Three-index inequalities that P, Q and G leave violated

Example 1: the triplet CH₂OS (SMILES [CH2]S[O]), in the valence orbitals of 6-31G

The triplet CH₂OS (SMILES [CH2]S[O]). Its nuclei are fixed at these points, in Å:
C −0.273 1.399 0
S 0.492 −0.183 0
O −0.638 −1.146 0
H4 −0.571 1.852 −0.927
H5 −0.571 1.852 0.927
We keep 18 electrons in 14 localized ROHF/6-31G valence orbitals of the triplet, freeze 14 core electrons and leave out everything beyond the span of the intrinsic atomic orbitals (built on a minimal ANO-RCC basis). Filled in Hartree–Fock: 1 = σ(C–S), 2 = σ(C–H4), 3 = σ(C–H5), 4 = sp(S), 5 = σ(S–O), 6 = πz(S–O), 7 = s(O), 8 = p(O). Half filled: 9 = p(C), 10 = πz*(S–O). Empty: 11 = σ*(C–S), 12 = σ*(C–H4), 13 = σ*(C–H5), 14 = σ*(S–O).

H is the Hamiltonian in these orbitals, defined by its integrals rounded to doubles, and E₀ is its lowest triplet energy, in this finite basis and not the continuum. Energies are in millihartree, measured from the Hartree–Fock energy, rounded to −511.16513 hartree. Hartree–Fock means the solution that our iterations reach, which need not be the lowest. Bounds are proved, rounding errors included, and other numbers are only computed. The bounds are rounded outwards, and the windows between them come from the printed numbers. A solve can stop short of its optimum, usually by under 0.1 millihartree, so two solves of the same program can differ slightly.

A lower bound L comes from a semidefinite program that writes H − L as a sum of squares, plus terms that vanish at this electron number and spin. The P, Q and G conditions supply the squares O†O in which O is a sum of terms a_p a_q (P), of terms a†_p a†_q (Q), or of terms a†_p a_q and a constant (G). The T2′ condition supplies (C + u)†(C + u) + (C + v)(C + v)†, whose three-body parts cancel. Here C is a sum of cubic terms a†_p a_q a_r, and u and v are sums of single annihilators. The T1 condition supplies C†C + CC† with C a sum of terms a_p a_q a_r. We take the state with S_z = S, and call cubic terms doublet or quartet as they change S_z by ½ or 3/2. The quartet part of T2′ has no u or v, so it is plain T2. The dual program minimizes the energy over one- and two-electron density matrices that give the vanishing terms a zero mean and no allowed square a negative one. No real state need have these relaxed density matrices. A square's mean is a quadratic form in its coefficients, so each condition says that this form's matrix has no negative eigenvalue. To write it, we normal-order the terms with respect to Hartree–Fock, and count distinct products of spin-orbital operators as orthonormal.

An upper bound comes from a trial state, for which we try two or more choices of orbitals and starting point, suggested by a rough solve with the whole T2′ doublet, and keep the most promising. Apart from the bound, we compute the state's second-order perturbation correction, from a random sample of its terms if there are too many to sum.

A selected-CI trial state of about 400,000 determinants in localized orbitals gives E₀ ≤ −112.6, and second-order perturbation theory would lower its energy by less than 0.01. P, Q and G give E₀ ≥ −140.6, so the window between the bounds is 28.0 wide.

We show by hand that no state has the relaxed density matrices of P, Q and G. Any C that is cubic in creators and annihilators has {C†, C} = C†C + CC† ≥ 0, and this anticommutator is at most a two-electron operator. To find short C that violate it, we take the terms that weigh most in the lowest eigenvectors of the T1 and T2 matrices, up to 900 for each spin and symmetry, and run a beam search over sums of up to four of them. Here are a few, picked for both violation and variety, with their coefficients rounded to integers. Spin orbitals are written as an orbital's number and a spin, n is a†a, and means are in thousandths. Everything is real, so ⟨{B†, A}⟩ = ⟨{A†, B}⟩.

Inequality 1 is of type T2, on 6 = πz(S–O), 9 = p(C) and 10 = πz*(S–O).
Let C = a†9↑ a10↓ a6↓.
{C†, C} = n9↑ − n6↓ n9↑ − n9↑ n10↓ + n6↓ n10↓
operator | trial state | relaxed
n9↑ | 990.0 | 982.7
n6↓ n9↑ | 949.7 | 939.7
n9↑ n10↓ | 42.5 | 56.3
n6↓ n10↓ | 2.9 | 11.1
At the relaxed density matrices:
⟨{C†, C}⟩ = 982.7 − 939.7 − 56.3 + 11.1 = −2.2
That is negative, where the trial state gives 0.7. Imposing T2′ on this triple of orbitals, with every choice of spins and any u and v, raises the lower bound by 0.01.

Inequality 2 is of type T1, on 1 = σ(C–S), 8 = p(O) and 11 = σ*(C–S).
Let C = a11↓ a8↓ a1↓.
{C†, C} = 1 − n1↓ − n8↓ − n11↓ + n1↓ n8↓ + n1↓ n11↓ + n8↓ n11↓
operator | trial state | relaxed
n1↓ | 984.96 | 979.61
n8↓ | 989.92 | 972.36
n11↓ | 20.10 | 23.35
n1↓ n8↓ | 975.03 | 957.27
n1↓ n11↓ | 9.02 | 6.26
n8↓ n11↓ | 14.33 | 10.37
At the relaxed density matrices:
⟨{C†, C}⟩ = 1000 − 979.61 − 972.36 − 23.35 + 957.27 + 6.26 + 10.37 = −1.42
That is negative, where the trial state gives 3.40. Imposing T1 on this triple of orbitals, with every choice of spins, raises the lower bound by 0.01.

Inequality 3 is of type T1, on 3 = σ(C–H5), 9 = p(C) and 13 = σ*(C–H5).
Let C = a13↓ a9↓ a3↑.
{C†, C} = 1 − n3↑ − n9↓ − n13↓ + n3↑ n9↓ + n3↑ n13↓ + n9↓ n13↓
operator | trial state | relaxed
n3↑ | 990.04 | 986.49
n9↓ | 15.10 | 32.05
n13↓ | 10.35 | 13.74
n3↑ n9↓ | 14.85 | 24.42
n3↑ n13↓ | 2.40 | 1.81
n9↓ n13↓ | 0.15 | 5.63
At the relaxed density matrices:
⟨{C†, C}⟩ = 1000 − 986.49 − 32.05 − 13.74 + 24.42 + 1.81 + 5.63 = −0.42
That is negative, where the trial state gives 1.91. Imposing T1 on this triple of orbitals, with every choice of spins, raises the lower bound by less than 0.01.

Inequality 4 is of type T2, on 3 = σ(C–H5), 9 = p(C) and 13 = σ*(C–H5).
Let A = a†3↑ a9↑ a3↓ and B = a†3↑ a13↑ a9↓.
{A†, A} = n3↑ − n3↑ n9↑ − n3↑ n3↓ + n3↓ n9↑
{B†, B} = n3↑ − n3↑ n13↑ − n3↑ n9↓ + n9↓ n13↑
{A†, B} = a†9↑ a†3↓ a9↓ a13↑
operator | trial state | relaxed
n3↑ | 990.04 | 986.49
n3↑ n9↑ | 980.14 | 974.84
n3↑ n3↓ | 985.23 | 982.63
n3↓ n9↑ | 979.09 | 972.21
a†9↑ a†3↓ a9↓ a13↑ | −37.06 | −44.68
n3↑ n13↑ | 2.93 | 2.49
n3↑ n9↓ | 14.85 | 24.42
n9↓ n13↑ | 1.80 | 8.73
At the relaxed density matrices:
⟨{A†, A}⟩ = 986.49 − 974.84 − 982.63 + 972.21 = 1.23
⟨{B†, B}⟩ = 986.49 − 2.49 − 24.42 + 8.73 = 968.31
⟨{A†, B}⟩ = −44.68
Take C = 20A + B. Then ⟨{C†, C}⟩ = 400·1.23 + 968.31 − 40·44.68 = −326.89.
That is negative, where the trial state gives 995.66. Imposing T2′ on these triples of orbitals, with every choice of spins and any u and v, raises the lower bound by less than 0.01.

Inequality 5 is of type T1, on 1 = σ(C–S), 2 = σ(C–H4), 11 = σ*(C–S), 12 = σ*(C–H4) and 13 = σ*(C–H5).
Let A = a12↑ a11↑ a1↑, B = a12↑ a11↑ a2↑ and D = a13↑ a11↑ a1↑.
{A†, A} = 1 − n1↑ − n11↑ − n12↑ + n1↑ n11↑ + n1↑ n12↑ + n11↑ n12↑
{B†, B} = 1 − n2↑ − n11↑ − n12↑ + n2↑ n11↑ + n2↑ n12↑ + n11↑ n12↑
{D†, D} = 1 − n1↑ − n11↑ − n13↑ + n1↑ n11↑ + n1↑ n13↑ + n11↑ n13↑
{A†, B} = −a†1↑ a2↑ + n11↑ a†1↑ a2↑ + n12↑ a†1↑ a2↑
{A†, D} = −a†12↑ a13↑ + n1↑ a†12↑ a13↑ + n11↑ a†12↑ a13↑
{B†, D} = a†2↑ a†12↑ a13↑ a1↑
operator | trial state | relaxed
n1↑ | 988.0 | 984.6
n11↑ | 26.5 | 38.8
n12↑ | 11.9 | 15.6
n1↑ n11↑ | 15.4 | 23.5
n1↑ n12↑ | 11.2 | 11.4
n11↑ n12↑ | 0.5 | 5.6
a†1↑ a2↑ | 1.4 | 1.2
n11↑ a†1↑ a2↑ | 0.7 | 1.6
n12↑ a†1↑ a2↑ | 0.8 | 1.3
a†12↑ a13↑ | 0.9 | 1.3
n1↑ a†12↑ a13↑ | 1.0 | 2.6
n11↑ a†12↑ a13↑ | 0.0 | 1.5
n2↑ | 990.0 | 986.5
n2↑ n11↑ | 25.5 | 32.7
n2↑ n12↑ | 2.9 | 2.5
a†2↑ a†12↑ a13↑ a1↑ | 0.1 | 0.6
n13↑ | 11.9 | 15.6
n1↑ n13↑ | 11.2 | 11.4
n11↑ n13↑ | 0.5 | 5.6
At the relaxed density matrices:
⟨{A†, A}⟩ = 1000 − 984.6 − 38.8 − 15.6 + 23.5 + 11.4 + 5.6 = 1.5
⟨{B†, B}⟩ = 1000 − 986.5 − 38.8 − 15.6 + 32.7 + 2.5 + 5.6 = −0.1
⟨{D†, D}⟩ = 1000 − 984.6 − 38.8 − 15.6 + 23.5 + 11.4 + 5.6 = 1.5
⟨{A†, B}⟩ = −1.2 + 1.6 + 1.3 = 1.7
⟨{A†, D}⟩ = −1.3 + 2.6 + 1.5 = 2.8
⟨{B†, D}⟩ = 0.6
Take C = A − B − D. Then ⟨{C†, C}⟩ = 1.5 − 0.1 + 1.5 − 2·1.7 − 2·2.8 + 2·0.6 = −4.9.
That is negative, where the trial state gives 1.7. Imposing T1 on these triples of orbitals, with every choice of spins, raises the lower bound by 0.02.

Inequality 6 is of type T2, on 1 = σ(C–S), 4 = sp(S), 5 = σ(S–O), 8 = p(O), 11 = σ*(C–S) and 14 = σ*(S–O).
Let A = a†14↓ a11↓ a1↓, B = a†14↓ a11↓ a8↓, D = a†5↓ a8↓ a1↓ and F = a†14↓ a11↓ a4↓.
{A†, A} = n14↓ + n1↓ n11↓ − n1↓ n14↓ − n11↓ n14↓
{B†, B} = n14↓ + n8↓ n11↓ − n8↓ n14↓ − n11↓ n14↓
{D†, D} = n5↓ − n1↓ n5↓ + n1↓ n8↓ − n5↓ n8↓
{F†, F} = n14↓ + n4↓ n11↓ − n4↓ n14↓ − n11↓ n14↓
{A†, B} = n11↓ a†1↓ a8↓ − n14↓ a†1↓ a8↓
{A†, D} = a†5↓ a†11↓ a14↓ a8↓
{A†, F} = n11↓ a†1↓ a4↓ − n14↓ a†1↓ a4↓
{B†, D} = −a†5↓ a†11↓ a14↓ a1↓
{B†, F} = n11↓ a†8↓ a4↓ − n14↓ a†8↓ a4↓
{D†, F} = 0
operator | trial state | relaxed
n14↓ | 18.54 | 21.49
n1↓ n11↓ | 9.02 | 6.26
n1↓ n14↓ | 17.83 | 17.27
n11↓ n14↓ | 0.86 | 5.75
n11↓ a†1↓ a8↓ | −2.31 | −2.95
n14↓ a†1↓ a8↓ | 0.20 | 0.35
a†5↓ a†11↓ a14↓ a8↓ | −6.21 | −9.07
n11↓ a†1↓ a4↓ | 3.34 | 4.22
n14↓ a†1↓ a4↓ | −0.38 | −0.85
n8↓ n11↓ | 14.33 | 10.37
n8↓ n14↓ | 17.26 | 18.48
a†5↓ a†11↓ a14↓ a1↓ | 1.40 | 3.27
n11↓ a†8↓ a4↓ | 1.21 | 1.43
n14↓ a†8↓ a4↓ | 0.87 | 1.02
n5↓ | 983.99 | 981.65
n1↓ n5↓ | 969.30 | 964.13
n1↓ n8↓ | 975.03 | 957.27
n5↓ n8↓ | 974.47 | 955.04
n4↓ n11↓ | 18.13 | 18.93
n4↓ n14↓ | 15.73 | 16.09
At the relaxed density matrices:
⟨{A†, A}⟩ = 21.49 + 6.26 − 17.27 − 5.75 = 4.73
⟨{B†, B}⟩ = 21.49 + 10.37 − 18.48 − 5.75 = 7.63
⟨{D†, D}⟩ = 981.65 − 964.13 + 957.27 − 955.04 = 19.75
⟨{F†, F}⟩ = 21.49 + 18.93 − 16.09 − 5.75 = 18.58
⟨{A†, B}⟩ = −2.95 − 0.35 = −3.30
⟨{A†, D}⟩ = −9.07
⟨{A†, F}⟩ = 4.22 + 0.85 = 5.07
⟨{B†, D}⟩ = −3.27
⟨{B†, F}⟩ = 1.43 − 1.02 = 0.41
Take C = 4A + 2B + 2D − F. Then ⟨{C†, C}⟩ = 16·4.73 + 4·7.63 + 4·19.75 + 18.58 − 16·3.30 − 16·9.07 − 8·5.07 − 8·3.27 − 4·0.41 = −62.50.
That is negative, where the trial state gives 100.16. Imposing T2′ on these triples of orbitals, with every choice of spins and any u and v, raises the lower bound by 0.06.

Now we try longer operators. For each condition below we find the lowest eigenvector of its whole matrix at the relaxed density matrices of P, Q and G. We rank its cubic terms by their squared coefficient times their diagonal element's height above that eigenvalue. We take the highest, with every choice of spins on the same orbitals, and impose the condition on those alone, with any u and v for T2′. The eigenvalues are those of that smaller matrix, in thousandths. A negative eigenvalue is a violation, and any above −0.05 is shown as 0.

T1 quartet:
cubic terms | lowest eigenvalue | fifth | E₀ ≥ | gain
20 | −4.2 | 0 | −140.5 | 0.1
60 | −5.4 | 0 | −140.5 | 0.1
200 | −5.8 | −1.9 | −140.2 | 0.4
728 (all) | −6.0 | −4.7 | −138.8 | 1.8

T2′ doublet:
cubic terms | lowest eigenvalue | fifth | E₀ ≥ | gain
48 | −6.9 | 0 | −139.9 | 0.7
140 | −14.2 | −1.1 | −138.3 | 2.3
442 | −20.1 | −8.5 | −133.6 | 7.0
1336 | −23.7 | −12.6 | −128.9 | 11.7
3798 | −25.8 | −16.6 | −118.8 | 21.8
8036 (all) | −26.2 | −21.1 | −113.7 | 26.9

Example 2: triplet malonaldehyde enol with the three bonds at C2 each 8° out of plane, in the valence orbitals of 6-31G

The definitions and methods carry over from above, with every symbol now referring to this example.

Triplet malonaldehyde enol (C₃H₄O₂, SMILES O=C/C=C\O, with its heavy atoms numbered from the left), with the three bonds at C2 each 8° out of plane. Its nuclei are fixed at these points, in Å:
O1 −0.053 −0.233 −2.278
C2 −0.18 −0.254 −1.034
C3 0.03 0.774 −0.114
C4 0.093 0.559 1.257
O5 0.079 −0.723 1.748
H6 0.011 −1.23 −0.539
H7 0.238 1.757 −0.506
H8 0.07 1.38 1.955
H9 −0.186 −0.728 2.673
We keep 28 electrons in 24 localized ROHF/6-31G valence orbitals of the triplet, freeze 10 core electrons and leave out everything beyond the span of the intrinsic atomic orbitals (built on a minimal ANO-RCC basis). Filled in Hartree–Fock: 1 = sp(O1), 2 = p(O1), 3 = σ(O1–C2), 4 = σ(C2–C3), 5 = σ(C2–H6), 6 = σ(C3–C4), 7 = π(C3–C4), 8 = σ(C3–H7), 9 = σ(C4–O5), 10 = σ(C4–H8), 11 = sp(O5), 12 = p(O5), 13 = σ(O5–H9). Half filled: 14 = p′(O1), 15 = p(C2) − p(C4). Empty: 16 = σ*(O1–C2), 17 = σ*(C2–C3), 18 = π*(C2–C3–C4), 19 = σ*(C2–H6), 20 = σ*(C3–C4), 21 = σ*(C3–H7), 22 = σ*(C4–O5), 23 = σ*(C4–H8), 24 = σ*(O5–H9).

Energies are in millihartree, measured from the Hartree–Fock energy, rounded to −265.40341 hartree.

A selected-CI trial state of about 2 million determinants in localized orbitals gives E₀ ≤ −266.4, and second-order perturbation theory would lower its energy by 1.6. P, Q and G give E₀ ≥ −370.4, so the window between the bounds is 104.0 wide.

Inequality 1 is of type T1, on 5 = σ(C2–H6), 14 = p′(O1) and 19 = σ*(C2–H6).
Let C = a19↓ a14↓ a5↓.
{C†, C} = 1 − n5↓ − n14↓ − n19↓ + n5↓ n14↓ + n5↓ n19↓ + n14↓ n19↓
operator | trial state | relaxed
n5↓ | 976.5 | 969.9
n14↓ | 35.7 | 233.7
n19↓ | 10.2 | 17.2
n5↓ n14↓ | 23.2 | 206.2
n5↓ n19↓ | 1.1 | 1.4
n14↓ n19↓ | 0.4 | 3.9
At the relaxed density matrices:
⟨{C†, C}⟩ = 1000 − 969.9 − 233.7 − 17.2 + 206.2 + 1.4 + 3.9 = −9.3
That is negative, where the trial state gives 2.3. Imposing T1 on this triple of orbitals, with every choice of spins, raises the lower bound by 0.30.

Inequality 2 is of type T2, on 14 = p′(O1), 23 = σ*(C4–H8) and 24 = σ*(O5–H9).
Let A = a†24↑ a24↓ a14↓ and B = a†24↑ a23↓ a14↓.
{A†, A} = n24↑ − n14↓ n24↑ − n24↑ n24↓ + n14↓ n24↓
{B†, B} = n24↑ − n14↓ n24↑ − n23↓ n24↑ + n14↓ n23↓
{A†, B} = −n24↑ a†24↓ a23↓ + n14↓ a†24↓ a23↓
operator | trial state | relaxed
n24↑ | 11.8 | 19.1
n14↓ n24↑ | 0.4 | 14.5
n24↑ n24↓ | 9.5 | 13.5
n14↓ n24↓ | 0.4 | 5.0
n24↑ a†24↓ a23↓ | −0.1 | 0.4
n14↓ a†24↓ a23↓ | 0.0 | −1.5
n23↓ n24↑ | 0.2 | 5.6
n14↓ n23↓ | 0.4 | 5.4
At the relaxed density matrices:
⟨{A†, A}⟩ = 19.1 − 14.5 − 13.5 + 5.0 = −3.9
⟨{B†, B}⟩ = 19.1 − 14.5 − 5.6 + 5.4 = 4.4
⟨{A†, B}⟩ = −0.4 − 1.5 = −1.9
Take C = 3A + B. Then ⟨{C†, C}⟩ = −9·3.9 + 4.4 − 6·1.9 = −42.1.
That is negative, where the trial state gives 32.9. Imposing T2′ on these triples of orbitals, with every choice of spins and any u and v, raises the lower bound by less than 0.01.

Inequality 3 is of type T1, on 5 = σ(C2–H6), 14 = p′(O1) and 19 = σ*(C2–H6).
Let A = a14↓ a5↓ a19↑ and B = a19↓ a14↓ a5↑.
{A†, A} = 1 − n19↑ − n5↓ − n14↓ + n5↓ n19↑ + n14↓ n19↑ + n5↓ n14↓
{B†, B} = 1 − n5↑ − n14↓ − n19↓ + n5↑ n14↓ + n5↑ n19↓ + n14↓ n19↓
{A†, B} = −a†19↑ a†5↓ a19↓ a5↑
operator | trial state | relaxed
n19↑ | 14.5 | 21.7
n5↓ | 976.5 | 969.9
n14↓ | 35.7 | 233.7
n5↓ n19↑ | 3.6 | 3.4
n14↓ n19↑ | 3.0 | 11.9
n5↓ n14↓ | 23.2 | 206.2
a†19↑ a†5↓ a19↓ a5↑ | 1.0 | 0.9
n5↑ | 989.5 | 983.4
n19↓ | 10.2 | 17.2
n5↑ n14↓ | 34.8 | 224.4
n5↑ n19↓ | 3.1 | 3.9
n14↓ n19↓ | 0.4 | 3.9
At the relaxed density matrices:
⟨{A†, A}⟩ = 1000 − 21.7 − 969.9 − 233.7 + 3.4 + 11.9 + 206.2 = −3.8
⟨{B†, B}⟩ = 1000 − 983.4 − 233.7 − 17.2 + 224.4 + 3.9 + 3.9 = −2.1
⟨{A†, B}⟩ = −0.9
Take C = 2A + B. Then ⟨{C†, C}⟩ = −4·3.8 − 2.1 − 4·0.9 = −20.9.
That is negative, where the trial state gives 11.3. Imposing T1 on these triples of orbitals, with every choice of spins, raises the lower bound by 0.30.

Inequality 4 is of type T1, on 2 = p(O1), 7 = π(C3–C4), 12 = p(O5), 15 = p(C2) − p(C4) and 18 = π*(C2–C3–C4).
Let A = a15↓ a7↓ a2↓, B = a15↓ a12↓ a2↓ and D = a18↓ a7↓ a2↓.
{A†, A} = 1 − n2↓ − n7↓ − n15↓ + n2↓ n7↓ + n2↓ n15↓ + n7↓ n15↓
{B†, B} = 1 − n2↓ − n12↓ − n15↓ + n2↓ n12↓ + n2↓ n15↓ + n12↓ n15↓
{D†, D} = 1 − n2↓ − n7↓ − n18↓ + n2↓ n7↓ + n2↓ n18↓ + n7↓ n18↓
{A†, B} = −a†7↓ a12↓ + n2↓ a†7↓ a12↓ + n15↓ a†7↓ a12↓
{A†, D} = −a†15↓ a18↓ + n2↓ a†15↓ a18↓ + n7↓ a†15↓ a18↓
{B†, D} = a†12↓ a†15↓ a18↓ a7↓
operator | trial state | relaxed
n2↓ | 980.1 | 889.3
n7↓ | 931.0 | 844.4
n15↓ | 55.4 | 74.2
n2↓ n7↓ | 913.1 | 762.3
n2↓ n15↓ | 42.0 | 21.0
n7↓ n15↓ | 19.5 | 16.9
a†7↓ a12↓ | 15.4 | 51.9
n2↓ a†7↓ a12↓ | 14.7 | 45.3
n15↓ a†7↓ a12↓ | 8.0 | 15.1
a†15↓ a18↓ | −12.0 | −7.0
n2↓ a†15↓ a18↓ | −16.1 | −14.0
n7↓ a†15↓ a18↓ | 0.7 | 0.9
n12↓ | 990.1 | 962.1
n2↓ n12↓ | 970.5 | 860.5
n12↓ n15↓ | 50.6 | 58.6
a†12↓ a†15↓ a18↓ a7↓ | −0.8 | 0.3
n18↓ | 34.1 | 35.4
n2↓ n18↓ | 30.6 | 23.0
n7↓ n18↓ | 9.1 | 5.9
At the relaxed density matrices:
⟨{A†, A}⟩ = 1000 − 889.3 − 844.4 − 74.2 + 762.3 + 21.0 + 16.9 = −7.7
⟨{B†, B}⟩ = 1000 − 889.3 − 962.1 − 74.2 + 860.5 + 21.0 + 58.6 = 14.5
⟨{D†, D}⟩ = 1000 − 889.3 − 844.4 − 35.4 + 762.3 + 23.0 + 5.9 = 22.1
⟨{A†, B}⟩ = −51.9 + 45.3 + 15.1 = 8.5
⟨{A†, D}⟩ = 7.0 − 14.0 + 0.9 = −6.1
⟨{B†, D}⟩ = 0.3
Take C = 3A − B + D. Then ⟨{C†, C}⟩ = −9·7.7 + 14.5 + 22.1 − 6·8.5 − 6·6.1 − 2·0.3 = −120.9.
That is negative, where the trial state gives 55.4. Imposing T1 on these triples of orbitals, with every choice of spins, raises the lower bound by 0.09.

Inequality 5 is of type T2, on 6 = σ(C3–C4), 8 = σ(C3–H7), 14 = p′(O1), 17 = σ*(C2–C3) and 20 = σ*(C3–C4).
Let A = a†14↓ a20↓ a6↓, B = a†14↓ a20↓ a8↓ and D = a†17↑ a20↑ a6↓.
{A†, A} = n14↓ − n6↓ n14↓ + n6↓ n20↓ − n14↓ n20↓
{B†, B} = n14↓ − n8↓ n14↓ + n8↓ n20↓ − n14↓ n20↓
{D†, D} = n17↑ − n17↑ n20↑ − n6↓ n17↑ + n6↓ n20↑
{A†, B} = −n14↓ a†6↓ a8↓ + n20↓ a†6↓ a8↓
{A†, D} = a†17↑ a†20↓ a14↓ a20↑
{B†, D} = 0
operator | trial state | relaxed
n14↓ | 35.74 | 233.74
n6↓ n14↓ | 34.89 | 226.46
n6↓ n20↓ | 2.51 | 1.30
n14↓ n20↓ | 0.39 | 8.60
n14↓ a†6↓ a8↓ | −0.54 | −1.45
n20↓ a†6↓ a8↓ | 0.79 | 0.94
a†17↑ a†20↓ a14↓ a20↑ | 0.11 | 0.98
n8↓ n14↓ | 34.12 | 223.22
n8↓ n20↓ | 10.02 | 9.61
n17↑ | 11.60 | 18.60
n17↑ n20↑ | 0.22 | 6.89
n6↓ n17↑ | 11.08 | 11.50
n6↓ n20↑ | 6.26 | 5.22
At the relaxed density matrices:
⟨{A†, A}⟩ = 233.74 − 226.46 + 1.30 − 8.60 = −0.02
⟨{B†, B}⟩ = 233.74 − 223.22 + 9.61 − 8.60 = 11.53
⟨{D†, D}⟩ = 18.60 − 6.89 − 11.50 + 5.22 = 5.43
⟨{A†, B}⟩ = 1.45 + 0.94 = 2.39
⟨{A†, D}⟩ = 0.98
Take C = 4A − B − D. Then ⟨{C†, C}⟩ = −16·0.02 + 11.53 + 5.43 − 8·2.39 − 8·0.98 = −10.32.
That is negative, where the trial state gives 53.81. Imposing T2′ on these triples of orbitals, with every choice of spins and any u and v, raises the lower bound by less than 0.01.

Inequality 6 is of type T1, on 7 = π(C3–C4), 15 = p(C2) − p(C4), 17 = σ*(C2–C3), 18 = π*(C2–C3–C4), 20 = σ*(C3–C4) and 21 = σ*(C3–H7).
Let A = a18↑ a17↑ a15↑, B = a20↑ a18↑ a7↑, D = a18↑ a17↑ a7↑ and F = a21↑ a18↑ a7↑.
{A†, A} = 1 − n15↑ − n17↑ − n18↑ + n15↑ n17↑ + n15↑ n18↑ + n17↑ n18↑
{B†, B} = 1 − n7↑ − n18↑ − n20↑ + n7↑ n18↑ + n7↑ n20↑ + n18↑ n20↑
{D†, D} = 1 − n7↑ − n17↑ − n18↑ + n7↑ n17↑ + n7↑ n18↑ + n17↑ n18↑
{F†, F} = 1 − n7↑ − n18↑ − n21↑ + n7↑ n18↑ + n7↑ n21↑ + n18↑ n21↑
{A†, B} = −a†15↑ a†17↑ a20↑ a7↑
{A†, D} = −a†15↑ a7↑ + n17↑ a†15↑ a7↑ + n18↑ a†15↑ a7↑
{A†, F} = −a†15↑ a†17↑ a21↑ a7↑
{B†, D} = a†20↑ a17↑ − n7↑ a†20↑ a17↑ − n18↑ a†20↑ a17↑
{B†, F} = −a†20↑ a21↑ + n7↑ a†20↑ a21↑ + n18↑ a†20↑ a21↑
{D†, F} = a†17↑ a21↑ − n7↑ a†17↑ a21↑ − n18↑ a†17↑ a21↑
operator | trial state | relaxed
n15↑ | 954.8 | 911.1
n17↑ | 11.6 | 18.6
n18↑ | 74.0 | 129.9
n15↑ n17↑ | 9.5 | 10.5
n15↑ n18↑ | 32.6 | 44.3
n17↑ n18↑ | 2.0 | 4.5
a†15↑ a†17↑ a20↑ a7↑ | 0.1 | 1.0
a†15↑ a7↑ | 13.1 | 7.7
n17↑ a†15↑ a7↑ | −0.7 | −2.3
n18↑ a†15↑ a7↑ | 12.6 | 7.6
a†15↑ a†17↑ a21↑ a7↑ | 0.0 | 0.7
n7↑ | 972.4 | 968.6
n20↑ | 11.3 | 17.8
n7↑ n18↑ | 48.9 | 100.7
n7↑ n20↑ | 9.6 | 11.0
n18↑ n20↑ | 1.7 | 4.0
a†20↑ a17↑ | −1.0 | −0.8
n7↑ a†20↑ a17↑ | −1.0 | 1.3
n18↑ a†20↑ a17↑ | −0.1 | −0.7
a†20↑ a21↑ | 0.6 | 0.6
n7↑ a†20↑ a21↑ | 0.4 | −1.3
n18↑ a†20↑ a21↑ | 0.0 | 0.3
n7↑ n17↑ | 10.5 | 13.1
a†17↑ a21↑ | −0.2 | 0.3
n7↑ a†17↑ a21↑ | 0.0 | 1.7
n18↑ a†17↑ a21↑ | 0.0 | 0.2
n21↑ | 10.7 | 17.7
n7↑ n21↑ | 10.1 | 10.8
n18↑ n21↑ | 0.8 | 8.3
At the relaxed density matrices:
⟨{A†, A}⟩ = 1000 − 911.1 − 18.6 − 129.9 + 10.5 + 44.3 + 4.5 = −0.3
⟨{B†, B}⟩ = 1000 − 968.6 − 129.9 − 17.8 + 100.7 + 11.0 + 4.0 = −0.6
⟨{D†, D}⟩ = 1000 − 968.6 − 18.6 − 129.9 + 13.1 + 100.7 + 4.5 = 1.2
⟨{F†, F}⟩ = 1000 − 968.6 − 129.9 − 17.7 + 100.7 + 10.8 + 8.3 = 3.6
⟨{A†, B}⟩ = −1.0
⟨{A†, D}⟩ = −7.7 − 2.3 + 7.6 = −2.4
⟨{A†, F}⟩ = −0.7
⟨{B†, D}⟩ = −0.8 − 1.3 + 0.7 = −1.4
⟨{B†, F}⟩ = −0.6 − 1.3 + 0.3 = −1.6
⟨{D†, F}⟩ = 0.3 − 1.7 − 0.2 = −1.6
Take C = 2A + 2B + 2D + F. Then ⟨{C†, C}⟩ = −4·0.3 − 4·0.6 + 4·1.2 + 3.6 − 8·1.0 − 8·2.4 − 4·0.7 − 8·1.4 − 4·1.6 − 4·1.6 = −49.2.
That is negative, where the trial state gives 29.9. Imposing T1 on these triples of orbitals, with every choice of spins, raises the lower bound by 0.04.

Now we try longer operators.

T1 doublet:
cubic terms | lowest eigenvalue | fifth | E₀ ≥ | gain
42 | −8.8 | 0 | −370.3 | 0.1
106 | −11.4 | −0.8 | −370.1 | 0.3
424 | −13.8 | −2.4 | −369.9 | 0.5
1246 | −15.7 | −5.5 | −368.8 | 1.6
3730 | −17.3 | −10.8 | −359.6 | 10.8
9020 | −17.8 | −13.8 | −341.3 | 29.1
13248 (all) | −17.8 | −14.5 | −326.9 | 43.5

T1 quartet:
cubic terms | lowest eigenvalue | fifth | E₀ ≥ | gain
20 | −13.2 | 0 | −370.2 | 0.2
60 | −14.2 | 0 | −370.2 | 0.2
200 | −15.4 | −1.0 | −370.0 | 0.4
600 | −16.2 | −3.3 | −369.5 | 0.9
2000 | −16.6 | −9.1 | −366.0 | 4.4
4048 (all) | −16.6 | −10.4 | −360.8 | 9.6

T2 quartet:
cubic terms | lowest eigenvalue | fifth | E₀ ≥ | gain
20 | −9.5 | 0 | −370.3 | 0.1
60 | −12.4 | 0 | −370.2 | 0.2
200 | −15.1 | 0 | −370.1 | 0.3
600 | −17.2 | −2.3 | −369.9 | 0.5
2000 | −18.7 | −7.3 | −367.6 | 2.8
6000 | −19.2 | −10.9 | −356.4 | 14.0
13248 (all) | −19.3 | −12.9 | −339.7 | 30.7

T2′ doublet:
cubic terms | lowest eigenvalue | fifth | E₀ ≥ | gain
56 | −2.2 | 0 | −370.3 | 0.1
144 | −14.9 | 0 | −370.0 | 0.4
412 | −28.0 | 0 | −368.8 | 1.6
1224 | −42.5 | −6.5 | −366.5 | 3.9
4038 | −52.8 | −15.8 | −357.0 | 13.4
11654 | −59.0 | −29.8 | −325.9 | 44.5
40896 (all) | −62.0 | −48.1 | −271.8 | 98.6